Six neutrons in the 0i13/2 shell with J = 0 and J = 2 pairing: bounds on the lowest I = 0 level

Six neutrons occupy one j = 13/2 orbit, a finite basis of 14 states, as in the simplest model of ¹⁸⁸Pb on a ¹⁸²Pb core. In MeV,
H = −n₀ − n₂,
where n_J counts the pairs of angular momentum J = 0, 2, …, 12. Bound E, the lowest of the four levels with total spin I = 0.

Bounds are rounded outwards (lower ones down, upper ones up), and the certificate's collected terms down. Gaps and percentages come from the printed numbers.

⟨H⟩ depends only on the mean n_J ≥ 0, so minimizing it under any conditions that every state obeys bounds E from below. There are 6·5/2 = 15 pairs, so E ≥ 15·(−1) = −15. Written as a sum over pairs, I² fixes X = 6 n₂ + 20 n₄ + 42 n₆ + 72 n₈ + 110 n₁₀ + 156 n₁₂ at I(I + 1) + 6·4·j(j + 1) = 1170. These sum rules give −7.800, at n₂ = 39/5 and n₁₂ = 36/5.

The square of the rank-k multipole operator (k = 2, …, 13) can't be negative. Recoupled into pairs, it is G_k = 6 + 2 Σ R_k(J) n_J ≥ 0, with R_k(J) = −14{13/2 13/2 J; 13/2 13/2 k} (a 6j symbol). With v particles unpaired (the seniority), the quasi-spin Casimir gives n₀ = (6 − v)(10 − v)/28. The levels divide into 1 with v = 0, 1 with v = 4 and 2 with v = 6, so n₀ ≤ 15/7.

Of these 13 inequalities the minimum violates five. Each step imposes the violated one that raises the bound most. Only the closest runners-up are named, and bounds come from the unrounded minima.
1. G₁₃ ≈ 6 − 2 n₀ − 1.3 n₂ − 0.4673 n₄ − 0.0885 n₆ − 0.008 n₈ − 0.0003 n₁₀ − 3×10⁻⁶ n₁₂ is −4.14 there. Imposing G₁₃ ≥ 0 gives E ≥ −4.614, at n₂ ≈ 4.61, n₈ ≈ 0.00648 and n₁₀ ≈ 10.38. In its place, G₃ (which was −9.3) would give −4.795, G₅ (which was −3.1) would give −7.098 and G₁₀ (which was −1.5) would give −7.780.
2. G₃ = 6 − (48620 n₀ + 31603 n₂ + 2105 n₄ − 19994 n₆ − 16654 n₈ + 10725 n₁₀ + 17303 n₁₂)/24310 is −4.57 there. Imposing G₃ ≥ 0 gives E ≥ −4.584, at n₂ ≈ 4.58, n₈ ≈ 5.02, n₁₀ ≈ 1.31 and n₁₂ ≈ 4.08. In its place, G₈ (which was −5.0) would give −4.593.
3. G₅ = 6 − (184756 n₀ + 39083 n₂ − 81415 n₄ − 2886 n₆ + 64614 n₈ − 60159 n₁₀ + 73931 n₁₂)/92378 is −1.86 there. Imposing G₅ ≥ 0 gives E ≥ −4.366, at n₂ ≈ 4.37, n₈ ≈ 4.67, n₁₀ ≈ 2.68 and n₁₂ ≈ 3.29. In its place, G₁₀ (which was −2.1) would give −4.405.
4. G₁₀ = 6 + (50388 n₀ − 24225 n₂ + 14877 n₄ − 2910 n₆ − 17610 n₈ − 3607 n₁₀ − 117 n₁₂)/25194 is −1.9 there. Imposing G₁₀ ≥ 0 gives E ≥ −4.264, at n₂ ≈ 4.263, n₆ ≈ 2.648, n₈ ≈ 1.968, n₁₀ ≈ 1.375 and n₁₂ ≈ 4.745.
Now all 13 hold, and G₁₃ is no longer tight. For a certificate, subtract the conditions with rounded multipliers, collect terms, and give all 15 pairs the lowest coefficient:
H ≥ H − 0.3364 G₃ − 0.1096 G₅ − 0.05465 G₁₀ − 0.005274 (X − 1170)
≥ 3.16668 − 0.21730 n₀ − 0.49541 n₂ − 0.20522 n₄ − 0.49530 n₆ − 0.49533 n₈ − 0.49528 n₁₀ − 0.49534 n₁₂
≥ 3.16668 − 15·0.49541 ≥ −4.265. The unrounded certificate, which isn't printed, proves the stronger −4.264.
Leaving out one group at a time, the linear program falls to −7.780 without the odd-rank G_k and to −4.366 without the even-rank G_k, and can spare seniority.

Trial states in this sector bound E from above. The one of seniority 0, with n_J ≈ 2.14, 0.71, 1.29, 1.86, 2.43, 3.00, 3.57, gives E ≤ −2.857. One of greatest G₂, with n_J ≈ 1.58, 0.47, 2.86, 2.13, 1.66, 1.78, 4.52, gives E ≤ −2.050. The best I = 0 vector in 151 determinants (7 ms), with n_J ≈ 1.85, 1.22, 0.42, 1.40, 3.29, 4.46, 2.36, gives E ≤ −3.075. The best vector's excess of 1.190 MeV over −4.265 comes from the certificate's terms (multiplier times value in the unrounded state), led by 0.27811·1.85 for n₀ (43%), 0.05465·5.67 for G₁₀ (26%), 0.3364·0.422 for G₃ (12%), 0.29019·0.417 for n₄ (10%) and 0.1096·0.904 for G₅ (8%). The other 1% is rounding and smaller terms.

For O of the form a†a†a† (T1) or a†a†a (T2), the three-body terms of O†O + OO† ≥ 0 cancel, which leaves 34 matrix conditions on the n_J, of size ≤ 7. Step 4 violates 19, above all T2 at rank 7/2. That one implies −61 n₀ − 69 n₂ + 180 n₄ + 52 n₆ − 45 n₈ + 78 n₁₀ − 45 n₁₂ ≥ 0, where step 4 has −351, and this cut alone gives −3.811. With all 34, a minimum (uncertified) has n_J ≈ 0.59, 2.55, 0.74, 2.15, 2.42, 3.18, 3.37.
conditions | E ≥ | gap | time
sum rules | −7.800 | 227% | <1 ms
linear program | −4.264 | 57% | <1 ms
+ T1 | −3.899 | 40% | 10 ms
+ T2 | −3.147 | 3.5% | 30 ms
Gaps to the upper bound are shares of the 2.086 MeV of binding below −0.989, the mean energy of all states. So −3.147 ≤ E ≤ −3.075 MeV, with the lower bound from the T2 row, whose own certificate isn't printed.

Nearby spins have these numbers of levels, two lower bounds and upper bound.
I | levels | linear program | + T1, T2 | E ≤
0 | 4 | −4.264 | −3.147 | −3.075
1 | 1 | −4.253 | −3.118 | −0.607
2 | 7 | −4.232 | −3.124 | −2.764
3 | 5 | −4.201 | −3.101 | −2.161
4 | 11 | −4.158 | −3.069 | −2.814
5 | 7 | −4.106 | −3.030 | −1.913
6 | 13 | −4.042 | −2.981 | −2.704
7 | 9 | −3.969 | −2.921 | −2.125
The ground state lies at or below −3.075. Run on all 24 possible spins, listed or not, the linear program leaves I ≤ 14 for it, the least bound among the rest being −2.998 at I = 15. Adding T1 and T2 leaves I ≤ 3, the least bound among the rest being −3.069 at I = 4.